Ising model on the maple-leaf lattice, with J₁, J₁′, J₁″, J₂, J₂″ and J₃′

The infinite maple-leaf lattice consists of the integer points (x, y) with x + 3y not divisible by 7, with metric R² = x² + xy + y². Each site has a spin σ = ±1, and H = Σ J σᵢσⱼ, counting each pair once, with couplings labelled by symmetry class.

class | R² | example | pairs per site
1 | 1 | (1,0) to (2,0) | 1
1′ | 1 | (1,0) to (0,1) | 1
1″ | 1 | (0,1) to (1,1) | 1/2
2 | 3 | (−1,0) to (0,1) | 1
2″ | 3 | (1,0) to (0,2) | 1/2
3′ | 4 | (0,1) to (2,1) | 1

Bound the ground-state energy per site, E₀, for (J₁, J₁′, J₁″, J₂, J₂″, J₃′) = (5, 3, −5, −2, 3, 1), (20, −2, −8, −7, −10, 7), (8, −3, −5, 1, 1, 6), (3, 1, −1, 1, −1, −1) and (3, −2, 1, 2, 2, −3).

With spatial averages C = ⟨σᵢσⱼ⟩, the energy per site is E = J₁C₁ + J₁′C₁′ + (1/2)J₁″C₁″ + J₂C₂ + (1/2)J₂″C₂″ + J₃′C₃′. An inequality that holds in every state of a small cluster can be averaged over all the cluster's symmetry images. That makes it a linear constraint on these moments in any configuration, periodic or not. Below, a, b, c, … are the values on a cluster's sites, in order, and brackets give the classes of their pairs. Each step adds a constraint that the last optimum violates, and minimizes E again. The steps were picked from a wider search, with the final certificate known.

For (5, 3, −5, −2, 3, 1), E = 5C₁ + 3C₁′ − (5/2)C₁″ − 2C₂ + (3/2)C₂″ + C₃′. Term by term, E ≥ −15 at the moments (C₁, C₁′, C₁″, C₂, C₂″, C₃′) = (−1, −1, 1, 1, −1, −1).
On the equilateral triangle a (1,0), b (2,0), c (1,1) [all pairs in class 1], ⟨(a+b+c)²⟩ = 3 + 6C₁ ≥ 1, as the sum is odd, so L₁ = 1 + 3C₁ ≥ 0. It was −2 at the last optimum; now linear programming gives E ≥ −35/3 at (−1/3, −1, 1, 1, −1, −1).
On the triangle a (1,0), b (0,1), c (0,2) [bc in class 1; ab in 1′; ac in 2″], (a+b+c)² ≥ 1 gives L₂ = 1 + C₁ + C₁′ + C₂″ ≥ 0. It was −4/3; now E ≥ −29/3 at (−1/3, −1, 1, 1, 1/3, −1).
On (1,0), (0,1), (1,1) [ac in 1; ab in 1′; bc in 1″], (a+b−c)² ≥ 1 gives L₃ = 1 − C₁ + C₁′ − C₁″ ≥ 0. It was −2/3; now E ≥ −26/3 at (−1/3, −1/3, 1, 1, −1/3, −1).
On (0,1), (2,1), (0,2) [ac in 1; bc in 2; ab in 3′], (a+b−c)² ≥ 1 gives L₄ = 1 − C₁ − C₂ + C₃′ ≥ 0. It was −2/3; now E ≥ −8 at (−1/3, −1/3, 1, 1, −1/3, −1/3).
The certificate is E + 8 = 2L₁ + (3/2)L₂ + (3/2)L₃ + L₄ + (1 − C₁″) + (1 − C₂), in which no term is negative. From above, a search of periodic cells suggests σ = +1 only where x − 4y ≡ 1, 3, 4, 6, 12, 16 mod 21 (18-site cell). Per cell 12 of 18, 12 of 18, 0 of 9, 0 of 18, 6 of 9 and 12 of 18 pairs are antiparallel, which matches the optimum, so E₀ = −8.
Relative to the ordering energy (a uniformly random configuration’s energy minus this one’s), 8, the gap went 88%, 46%, 21%, 8.3%, 0, and dropping one constraint reopens it to 50% (L₁), 17% (L₂), 13% (L₃) or 8.3% (L₄). For general couplings the multipliers are (J₁ + J₁′ − J₂″ + J₃′)/3 on L₁, J₂″/2 on L₂, (2J₁′ − J₂″)/2 on L₃, J₃′ on L₄, (J₂″ − 2J₁′ − J₁″)/2 on (1 − C₁″) and −J₂ − J₃′ on (1 − C₂). Varying J₂″ alone, the proof holds for 1 ≤ J₂″ ≤ 6. Below 1 the structure is beaten by σ = −1 only where 2x − y ≡ 1, 2, 5, 6, 10, 11 mod 14 (12-site cell), with moments (−1/3, −1, 1/3, 1, 1/3, −1/3).

For (20, −2, −8, −7, −10, 7), E = 20C₁ − 2C₁′ − 4C₁″ − 7C₂ − 5C₂″ + 7C₃′. With L₁ to L₄, E ≥ −27 at (−1/3, 1, 1, 1, 1, −1/3).
On (0,1), (1,1), (2,1) [bc in 1′; ab in 1″; ac in 3′], (a−b+c)² ≥ 1 gives L₅ = 1 − C₁′ − C₁″ + C₃′ ≥ 0. It was −4/3; now E ≥ −73/3 at (−1/3, −1/3, 1, 1, 1, −1/3).
On a (2,0), b (2,1), c (0,2), d (1,0) [da in 1; ab in 1″; bc in 2; cd in 2″], one of a = b, b = c, c = d, d ≠ a must fail. Their failure rates obey (1 − C₁″)/2 + (1 − C₂)/2 + (1 − C₂″)/2 + (1 + C₁)/2 ≥ 1, or L₆ = 2 + C₁ − C₁″ − C₂ − C₂″ ≥ 0. It was −4/3; now E ≥ −65/3 at (−1/3, 1, −1/3, 1, 1, −1/3).
On the sites of L₂, (b+c−a)² ≥ 1 gives L₇ = 1 + C₁ − C₁′ − C₂″ ≥ 0. It was −4/3, but (−1/3, −1/3, 1/3, 1/3, 1, −1) still reaches −65/3.
On (2,−1), (0,1), (2,1) [all pairs in class 3′], (a+b+c)² ≥ 1 gives L₈ = 1 + 3C₃′ ≥ 0. It was −2; now E ≥ −59/3 at (−1/3, 1/3, 1/3, 1, 1/3, −1/3).
On (1,0), (2,1), (0,2) [bc in 2; ab in a further class 2′, with R² = 3; ac in 2″], (a+b−c)² ≥ 1 gives 1 − C₂ − C₂″ + C₂′ ≥ 0. On a (2,−1), b (1,0), c (2,0), d (0,1), e (2,1) [bc in 1; ac, bd in 1′; ab, ce in 1″; be, cd in 2′; ad, ae, de in 3′], ⟨(a−b−c+d+e)²⟩ = 5 + 2C₁ − 4C₁′ − 4C₁″ + 6C₃′ − 4C₂′ ≥ 1, so 2 + C₁ − 2C₁′ − 2C₁″ + 3C₃′ − 2C₂′ ≥ 0. Adding these two with weights 2 and 1 cancels C₂′ and leaves L₉ = 4 + C₁ − 2C₁′ − 2C₁″ − 2C₂ − 2C₂″ + 3C₃′ ≥ 0. It was −4/3; now E ≥ −19 at (−1/3, −1/3, −1/3, 1, 1, −1/3).
The certificate is E + 19 = (31/6)L₁ + 3L₆ + L₇ + (11/6)L₈ + (1/2)L₉ + 3(1 − C₂). Take σ = +1 only where x − y ≡ 0 mod 3 (18-site cell). Per cell 12 of 18, 12 of 18, 6 of 9, 0 of 18, 0 of 9 and 12 of 18 pairs are antiparallel, which matches the optimum, so E₀ = −19.
Relative to the ordering energy, 19, the gap went 42%, 28%, 14%, 14%, 3.5%, 0, and dropping one constraint reopens it to 54% (L₁), 7.0% (L₆), 2.3% (L₈) or 3.5% (L₉). Dropping just L₇ costs nothing. The simpler choice of σ = −1 only where 2x − y ≡ 1, 2, 5, 6, 10, 11 mod 14 (12-site cell) has moments (−1/3, −1, 1/3, 1, 1/3, −1/3), so the certificate's nonzero terms are L₇ = 4/3 and L₉ = 4/3, and it lies 4/3 + (1/2)·(4/3) = 2 above the lower bound.

For (8, −3, −5, 1, 1, 6), E = 8C₁ − 3C₁′ − (5/2)C₁″ + C₂ + (1/2)C₂″ + 6C₃′. With L₁ to L₉, E ≥ −25/3 at (−1/3, 1, −1/3, −1, −1, −1/3).
On (1,−1), (−1,0), (0,1) [all pairs in class 2], (a+b+c)² ≥ 1 gives L₁₀ = 1 + 3C₂ ≥ 0. It was −2; now E ≥ −23/3 at (−1/3, 1, −1/3, −1/3, −1, −1/3).
On (1,0), (−1,1), (0,1) [ac, bc in 1′; ab in 2], (a+b−c)² ≥ 1 gives L₁₁ = 1 − 2C₁′ + C₂ ≥ 0. It was −4/3; now E ≥ −22/3 at (−1/3, 1/3, 1/3, −1/3, −1, −1/3).
On (1,0), (2,1), (0,2) [bc in 2; ab in 2′; ac in 2″], (a+b+c)² ≥ 1 gives 1 + C₂ + C₂″ + C₂′ ≥ 0. On a (1,0), b (2,0), c (0,1), d (1,1), e (2,1) [ab, ad, bd in 1; ac, de in 1′; be, cd in 1″; ae, bc in 2′; ce in 3′], ⟨(a+b−c+d−e)²⟩ = 5 + 6C₁ − 4C₁′ − 4C₁″ + 2C₃′ − 4C₂′ ≥ 1, so 2 + 3C₁ − 2C₁′ − 2C₁″ + C₃′ − 2C₂′ ≥ 0. Adding these two with weights 2 and 1 cancels C₂′ and leaves L₁₂ = 4 + 3C₁ − 2C₁′ − 2C₁″ + 2C₂ + 2C₂″ + C₃′ ≥ 0. It was −4/3; now E ≥ −7 at (−1/3, 1/3, 1/3, −1/3, −1/3, −1/3).
The certificate is E + 7 = (29/12)L₁ + 2L₅ + (5/4)L₈ + (1/12)L₁₀ + (1/4)L₁₁ + (1/4)L₁₂. Take σ = −1 only where 2x − y ≡ 1, 2, 3, 9, 10, 11, 12, 18, 19, 20, 22, 27 mod 28 (24-site cell). Per cell 16 of 24, 8 of 24, 4 of 12, 16 of 24, 8 of 12 and 16 of 24 pairs are antiparallel, which matches the optimum, so E₀ = −7.
Relative to the ordering energy, 7, the gap went 19%, 9.5%, 4.8%, 0, and dropping one constraint reopens it to 62% (L₁), 19% (L₅), 36% (L₈), 2.4% (L₁₀), 4.8% (L₁₁) or 4.8% (L₁₂). As C₁′ = 1/3 + (1/6)L₁₀ − (1/2)L₁₁, any configuration within ε of E₀ has 1/3 − 2ε ≤ C₁′ ≤ 1/3 + 2ε.

For (3, 1, −1, 1, −1, −1), E = 3C₁ + C₁′ − (1/2)C₁″ + C₂ − (1/2)C₂″ − C₃′. With L₁ to L₁₂, E ≥ −4 at (−1/3, −1, 1/3, −1/3, 1, 1).
On the sites of L₅, (b+c−a)² ≥ 1 gives L₁₃ = 1 + C₁′ − C₁″ − C₃′ ≥ 0. It was −4/3; now E ≥ −10/3 at (−1/3, −1, −1, −1/3, 1, 1).
On the sites of L₁₁, (a+b+c)² ≥ 1 gives L₁₄ = 1 + 2C₁′ + C₂ ≥ 0. It was −4/3; now E ≥ −3 at (−1/3, −1/3, −1/3, −1/3, 1, 1).
On (1,0), (2,0), (0,2) [ab in 1; ac in 2″; bc in a further class 3, with R² = 4], (a+b−c)² ≥ 1 gives 1 + C₁ − C₂″ − C₃ ≥ 0. On (0,1), (2,1), (0,3) [ac in 3; ab in 3′; bc in a further class 3″, with R² = 4], (a−b+c)² ≥ 1 gives 1 − C₃′ + C₃ − C₃″ ≥ 0. On a (0,−1), b (−1,0), c (1,0), d (−1,1), e (0,1) [ab, bd, ce, de in 1′; ac, ad, be, cd in 2; ae, bc in 3″], ⟨(a+b+c+d+e)²⟩ = 5 + 8C₁′ + 8C₂ + 4C₃″ ≥ 1, so 1 + 2C₁′ + 2C₂ + C₃″ ≥ 0. Adding these three cancels C₃ and C₃″ and leaves L₁₅ = 3 + C₁ + 2C₁′ + 2C₂ − C₂″ − C₃′ ≥ 0. It was −2/3; now E ≥ −25/9 at (−1/3, −1/9, −1/9, −1/3, 7/9, 1).
The certificate is E + 25/9 = (5/6)L₁ + (1/6)L₇ + (1/9)L₁₀ + (1/2)L₁₃ + (1/3)L₁₅ + (1/6)(1 − C₃′). Take σ = −1 only where x − 11y ≡ 1, 3, 5, 8, 10, 12, 15, 20, 23, 25, 27, 30, 32, 34, 37, 38, 39, 40 mod 42 (36-site cell). Per cell 24 of 36, 20 of 36, 10 of 18, 24 of 36, 2 of 18 and 0 of 36 pairs are antiparallel, which matches the optimum, so E₀ = −25/9.
Relative to the ordering energy, 25/9, the gap went 44%, 20%, 8.0%, 0, and dropping one constraint reopens it to 60% (L₁), 2.0% (L₇), 4.6% (L₁₀), 20% (L₁₃) or 8.0% (L₁₅). For general couplings the multipliers are (2J₁ + J₂″)/6 on L₁, (−2J₁′ − J₁″ − 2J₂″)/6 on L₇, (3J₂ + J₂″ − 2J₁′ − J₁″)/9 on L₁₀, −J₁″/2 on L₁₃, (2J₁′ + J₁″ − J₂″)/6 on L₁₅ and (2J₁″ + J₂″ − 2J₁′ − 6J₃′)/6 on (1 − C₃′). Varying J₂ alone, the proof holds for J₂ ≥ 2/3.

For (3, −2, 1, 2, 2, −3), E = 3C₁ − 2C₁′ + (1/2)C₁″ + 2C₂ + C₂″ − 3C₃′. With L₁ to L₁₅, E ≥ −41/6 at (−1/3, 1/3, −1, −1/3, −1, 1).
On the sites of L₅, (a+b−c)² ≥ 1 gives L₁₆ = 1 − C₁′ + C₁″ − C₃′ ≥ 0. It was −4/3; now E ≥ −37/6 at (−1/3, 1/3, 1/3, −1/3, −1, 1).
On (1,0), (2,0), (0,2) [ab in 1; ac in 2″; bc in 3], (a+b+c)² ≥ 1 gives 1 + C₁ + C₂″ + C₃ ≥ 0. On (0,1), (2,1), (0,3) [ac in 3; ab in 3′; bc in 3″], (b+c−a)² ≥ 1 gives 1 − C₃′ − C₃ + C₃″ ≥ 0. On a (0,−1), b (−1,0), c (1,0), d (−1,1), e (0,1) [ab, bd, ce, de in 1′; ac, ad, be, cd in 2; ae, bc in 3″], ⟨(a−b+c+d−e)²⟩ = 5 − 8C₁′ + 8C₂ − 4C₃″ ≥ 1, so 1 − 2C₁′ + 2C₂ − C₃″ ≥ 0. Adding these three cancels C₃ and C₃″ and leaves L₁₇ = 3 + C₁ − 2C₁′ + 2C₂ + C₂″ − C₃′ ≥ 0. It was −2/3; now E ≥ −101/18 at (−1/3, 1/9, 1/9, −1/3, −7/9, 1).
The certificate is E + 101/18 = (2/3)L₁ + (1/6)L₂ + (1/9)L₁₀ + (1/2)L₁₆ + (5/6)L₁₇ + (5/3)(1 − C₃′). Take σ = −1 only where x − 11y ≡ 1, 3, 5, 9, 10, 11, 12, 16, 17, 18, 19, 23, 25, 27, 29, 34, 36, 41 mod 42 (36-site cell). Per cell 24 of 36, 16 of 36, 8 of 18, 24 of 36, 16 of 18 and 0 of 36 pairs are antiparallel, which matches the optimum, so E₀ = −101/18.
Relative to the ordering energy, 101/18, the gap went 22%, 9.9%, 0, and dropping one constraint reopens it to 24% (L₁), 0.99% (L₂), 2.3% (L₁₀), 9.9% (L₁₆) or 9.9% (L₁₇). The simpler choice of σ = −1 only where 4x + 5y ≡ 1, 2, 3, 4, 5, 6, 9, 11, 13, 22, 24, 26 mod 28 (24-site cell) has moments (−1/3, 1/3, 1/3, −1/3, −1/3, 1), so the certificate's nonzero term is L₂ = 2/3, and it lies (1/6)·(2/3) = 1/9 above the lower bound.

The searches whose results were kept took 0.5 s.